At which order in the interaction does each density-matrix bound fail? Diborane (B₂H₆), (8e, 8o)

The model geometry is D2h, with these bond lengths in Å: B1–H1, B1–H2, B2–H1, B2–H2 1.32; B1–H3, B1–H4, B2–H5, B2–H6 1.20. Angles: B2–H1–B1 83°, H3–B1–H1 109°. Dihedrals: B2–H1–B1–H2 0°, H3–B1–H1–B2 about 113°. H is the Coulomb Hamiltonian of 8 electrons in the 8 active orbitals of a ¹Ag CASSCF/cc-pVDZ solution, with 4 inner orbitals (2 ag, 1 b₁u, 1 b₂u) kept full. The orbitals listed are the canonical Hartree–Fock orbitals of this H. This finite model is defined by its integrals in double precision, and its lower bounds say nothing about the continuum.

Orbitals (D2h labels; main atomic weights):
1 (b₁u): σ(B–H); H3/H4/H5/H6 1s 48%, B 2s 33%
2 (ag): σ(B–H); H3/H4/H5/H6 1s 54%, B 2s 23%
3 (b₃u): σ(B–H); B 2p 57%, H3/H4/H5/H6 1s 42%
4 (b₂g): σ(B–H); H3/H4/H5/H6 1s 54%, B 2p 46%
5 (b₃u): σ*(B–H); H3/H4/H5/H6 1s 57%, B 2p 38%
6 (b₁u): σ*(B–H); H3/H4/H5/H6 1s 51%, B 2s 38%
7 (ag): σ*(B–H); H3/H4/H5/H6 1s 44%, B 2s 34%
8 (b₂g): σ*(B–H); B 2p 52%, H3/H4/H5/H6 1s 46%

The determinant Φ with occupations |22220000⟩ lies at −52.8148 hartree. E is H's lowest singlet eigenvalue, in millihartree (mEh) from there, and −E will be called the correlation energy. Now let F be Φ's Fock operator and H(λ) = F + λ(H − F), with integrals again in double precision. E(λ) is its lowest singlet eigenvalue minus ⟨Φ|H(λ)|Φ⟩. How do the lower bounds on E(λ)/λ² depend on λ?

Energy bounds are rounded outwards (lower ones down, upper ones up). The gaps and percentages that follow come from the printed numbers, and are rounded up where marked ≤.

⟨H⟩ is linear in the one- and two-electron density matrices (the moments), so its minimum under conditions that every state obeys is a lower bound, here certified in interval arithmetic. The minimizing moments are called the optimum. With annihilators a, occupations n = a†a and their total N, ⟨B†B⟩ ≥ 0 for any linear combination B of monomials aa (D), a†a† (Q) or a†a (G). For aaa (T1) or a†aa (T2), the three-electron terms cancel in ⟨B†B + BB†⟩ ≥ 0. The moments are spin-invariant, and obey the sum rules ⟨X(N − 8)⟩ = ⟨XS_z⟩ = 0 for X = 1 or a†a.

The orbital energies are −632, −572, −533, −463, 625, 642, 691, 822 mEh. As λ → 0, E/λ² tends to the MP2 energy. In it, moving electrons i,j → a,b gives −c(x² + y² − xy)/Δ, with the repulsion integrals x = (i,a|j,b) and y = (i,b|j,a), the rise Δ in orbital energies, and c = 1, 2 or 4 orderings of the indices. The largest terms are:
3,4 → 5,8: (3,5|4,8) = 53 and (3,8|4,5) = 42, so −4×(53² + 42² − 53×42)/2443 = −3.8
1,2 → 6,7: (1,6|2,7) = −50 and (1,7|2,6) = −45, so −4×(50² + 45² − 50×45)/2537 = −3.6
1,4 → 6,8: (1,6|4,8) = 44 and (1,8|4,6) = 28, so −4×(44² + 28² − 44×28)/2559 = −2.3
1,3 → 5,6: (1,5|3,6) = 29 and (1,6|3,5) = 41, so −4×(29² + 41² − 29×41)/2432 = −2.2
2,4 → 5,6: (2,5|4,6) = 35 and (2,6|4,5) = 36, so −4×(35² + 36² − 35×36)/2302 = −2.2
2,4 → 7,8: (2,7|4,8) = −42 and (2,8|4,7) = −28, so −4×(42² + 28² − 42×28)/2548 = −2.2
3,4 → 6,7: (3,6|4,7) = −34 and (3,7|4,6) = −37, so −4×(34² + 37² − 34×37)/2329 = −2.2
From unrounded integrals, all terms add up to −37.36 (uncertified).

Bounds on E/λ², from above by the numerically exact full-CI state Ψ, with each gap as a share of that correlation energy. Pauli caps each spin orbital at one electron, and – was not solved.
λ | weight of Φ | upper | D+Pauli | DQ | DG | DQG | DQG+T1 | DQG+T1+T2
1/32 | 0.99999 | −37.757 | −100061 (264913%) | −136.8 (262%) | −39.724 (5.2%) | −39.130 (3.6%) | −38.064 (0.81%) | –
1/16 | 0.99994 | −38.159 | −50066 (131104%) | −135.5 (255%) | −40.148 (5.2%) | −39.548 (3.6%) | −38.461 (0.79%) | –
1/8 | 0.9997 | −38.9902 | −25065 (64185%) | −133.3 (242%) | −41.03 (5.2%) | −40.412 (3.6%) | −39.282 (0.75%) | −38.9904 (≤ 0.00052%)
1/4 | 0.9989 | −40.7658 | −12558 (30705%) | −130.6 (220%) | −42.90 (5.2%) | −42.259 (3.7%) | −41.039 (0.67%) | −40.7663 (0.0012%)
1/2 | 0.9945 | −44.8527 | −6299 (13944%) | −128.0 (185%) | −47.22 (5.3%) | −46.521 (3.7%) | −45.112 (0.58%) | −44.8549 (0.0049%)
1 | 0.966 | −56.0889 | −3165 (5543%) | −180.6 (222%) | −59.18 (5.5%) | −58.30 (3.9%) | −56.482 (0.70%) | −56.1044 (0.028%)
2 | 0.590 | −108.988 | −1611 (1378%) | −1336 (1126%) | −115.42 (5.9%) | −114.39 (5.0%) | −110.745 (1.6%) | −109.377 (0.36%)
−1/2 | 0.9972 | −32.0269 | −8354 (25984%) | −187.7 (486%) | −33.719 (5.3%) | −33.208 (3.7%) | −32.416 (1.2%) | −32.0281 (0.0037%)
−1 | 0.991 | −28.0341 | −4364 (15467%) | −1437 (5026%) | −29.607 (5.6%) | −29.157 (4.0%) | −28.522 (1.7%) | −28.0396 (0.020%)
seconds at λ = 1 | – | – | 0.03 | 0.04 | 0.07 | 0.09 | 0.2 | 1.2

If a gap in E goes as λᵖ, then doubling λ multiplies the gap in E/λ² by 2ᵖ⁻².
conditions | λ | p
D+Pauli | 1/32 to 1/16 | 2 + log₂(50027.841/100023.243) = 1.0
DQ | 1/32 to 1/16 | 2 + log₂(97.341/99.043) = 2.0
DG | 1/32 to 1/16 | 2 + log₂(1.989/1.967) = 2.0
DQG | 1/32 to 1/16 | 2 + log₂(1.389/1.373) = 2.0
DQG+T1 | 1/32 to 1/16 | 2 + log₂(0.302/0.307) = 2.0
DQG+T1+T2 | 1/2 to 1 | 2 + log₂(0.0155/0.0022) = 4.8
To judge by these couplings: D+Pauli fails already at first order; DQ, DG, DQG and DQG+T1 get the second-order (MP2) term wrong; DQG+T1+T2 has an error that falls much faster than λ².

An eigenvalue is the least value of a condition's mean square over B with coefficients of norm 1. These are uncertified, like the moments below (– if above −10⁻⁵).
λ | 1/8 | 1/4 | 1/2 | 1 | 2 | −1/2 | −1
G at the DQ optimum | −0.0072 | −0.029 | −0.11 | −3.0 | −3.0 | −0.11 | −3.0
T1 at the DQG optimum | −0.00004 | −0.00015 | −0.00052 | −0.0024 | −0.035 | −0.00039 | −0.0013
T2 at the DQG optimum | −0.00008 | −0.00033 | −0.0013 | −0.0051 | −0.054 | −0.0010 | −0.0032

At λ = 1/4, the DQ optimum violates G, for example on orbitals 6, 7 [σ*(B–H)]. Take B₁ = a†₆↑a₇↓ and B₂ = a†₇↑a₆↓.
rounded mean of | Ψ | DQ
B₁†B₁ = (1−n₆↑)n₇↓ = n₇↓ − n₆↑n₇↓ | 0.0002 | −0.0001
B₂†B₂ = n₆↓(1−n₇↑) = n₆↓ − n₆↓n₇↑ | 0.0002 | −0.0001
B₁†B₂ = a†₇↓a₆↑a†₇↑a₆↓ = −a†₇↑a†₇↓a₆↓a₆↑ | −0.0001 | −0.0006
The last column's −0.0001 for B₁ is already impossible, and the cross term makes it worse. For B = B₁ + B₂, ⟨B†B⟩ = −0.0001 − 0.0001 − 2×0.0006 = −0.0014, against 0.0002 in Ψ.

At λ = 1/4, the DQG optimum violates T1, for example on orbitals 1, 2 [σ(B–H)] and 7 [σ*(B–H)]. For B = a₇↓a₂↑a₁↑ (braces are anticommutators), {B†, B} = n₁↑n₂↑n₇↓ + (1−n₁↑)(1−n₂↑)(1−n₇↓) = 1 − n₁↑ − n₂↑ − n₇↓ + n₁↑n₂↑ + n₁↑n₇↓ + n₂↑n₇↓ has the mean 0.00014 in Ψ, but −0.00004 in that optimum.

At λ = 1/4, the DQG optimum violates T2, for example on orbitals 1, 2, 3, 4 [σ(B–H)]. Take B₁ = a†₂↓a₃↑a₁↑ and B₂ = a†₃↓a₄↑a₃↑.
rounded mean of | Ψ | DQG
{B₁†, B₁} = n₁↑(1−n₂↓)n₃↑ + (1−n₁↑)n₂↓(1−n₃↑) = n₂↓ − n₁↑n₂↓ + n₁↑n₃↑ − n₂↓n₃↑ | 0.00015 | 0.00017
{B₂†, B₂} = n₃↑(1−n₃↓)n₄↑ + (1−n₃↑)n₃↓(1−n₄↑) | 0.00011 | −0.00001
{B₁†, B₂} = −[n₃↑ + (1−n₃↑)]a†₁↑a†₃↓a₄↑a₂↓ = −a†₁↑a†₃↓a₄↑a₂↓ | 0.00006 | 0.00008
The last column's −0.00001 for B₂ is already impossible, and the cross term makes it worse. For B = B₁ − 2B₂, ⟨B†B + BB†⟩ = 0.00017 − 4×0.00001 − 4×0.00008 = −0.00019, against 0.00035 in Ψ.

At λ = 2, the DQ optimum violates G, for example on orbitals 5, 6, 7, 8 [σ*(B–H)]. Take B₁ = a†₈↑a₆↓ and B₂ = a†₅↑a₇↓.
rounded mean of | Ψ | DQ
B₁†B₁ = n₆↓(1−n₈↑) = n₆↓ − n₆↓n₈↑ | 0.096 | −0.238
B₂†B₂ = (1−n₅↑)n₇↓ = n₇↓ − n₅↑n₇↓ | 0.080 | −0.247
B₁†B₂ = a†₆↓a₈↑a†₅↑a₇↓ = a†₅↑a†₆↓a₈↑a₇↓ | 0.023 | −1.231
The last column's −0.247 for B₂ is already impossible, and the cross term makes it worse. For B = B₁ + B₂, ⟨B†B⟩ = −0.238 − 0.247 − 2×1.231 = −2.947, against 0.222 in Ψ.

At λ = −1, the DG optimum violates Q, for example on orbitals 1, 4 [σ(B–H)]. Take B₁ = a†₁↑a†₁↓ and B₂ = a†₄↑a†₄↓.
rounded mean of | Ψ | DG
B₁†B₁ = (1−n₁↑)(1−n₁↓) = 1 − n₁↑ − n₁↓ + n₁↑n₁↓ | 0.0005 | 0.0004
B₂†B₂ = (1−n₄↑)(1−n₄↓) = 1 − n₄↑ − n₄↓ + n₄↑n₄↓ | 0.0009 | 0.0003
B₁†B₂ = a₁↓a₁↑a†₄↑a†₄↓ = a†₄↑a†₄↓a₁↓a₁↑ | 0.0006 | 0.0008
In the last column the cross term's size exceeds the Cauchy–Schwarz limit √(0.0004×0.0003) = 0.0003. For B = B₁ − B₂, ⟨B†B⟩ = 0.0004 + 0.0003 − 2×0.0008 = −0.0009, against 0.0002 in Ψ.

The DQ gap is 40 times the DG gap with repulsion (λ = 1), and 896 times it with attraction (λ = −1).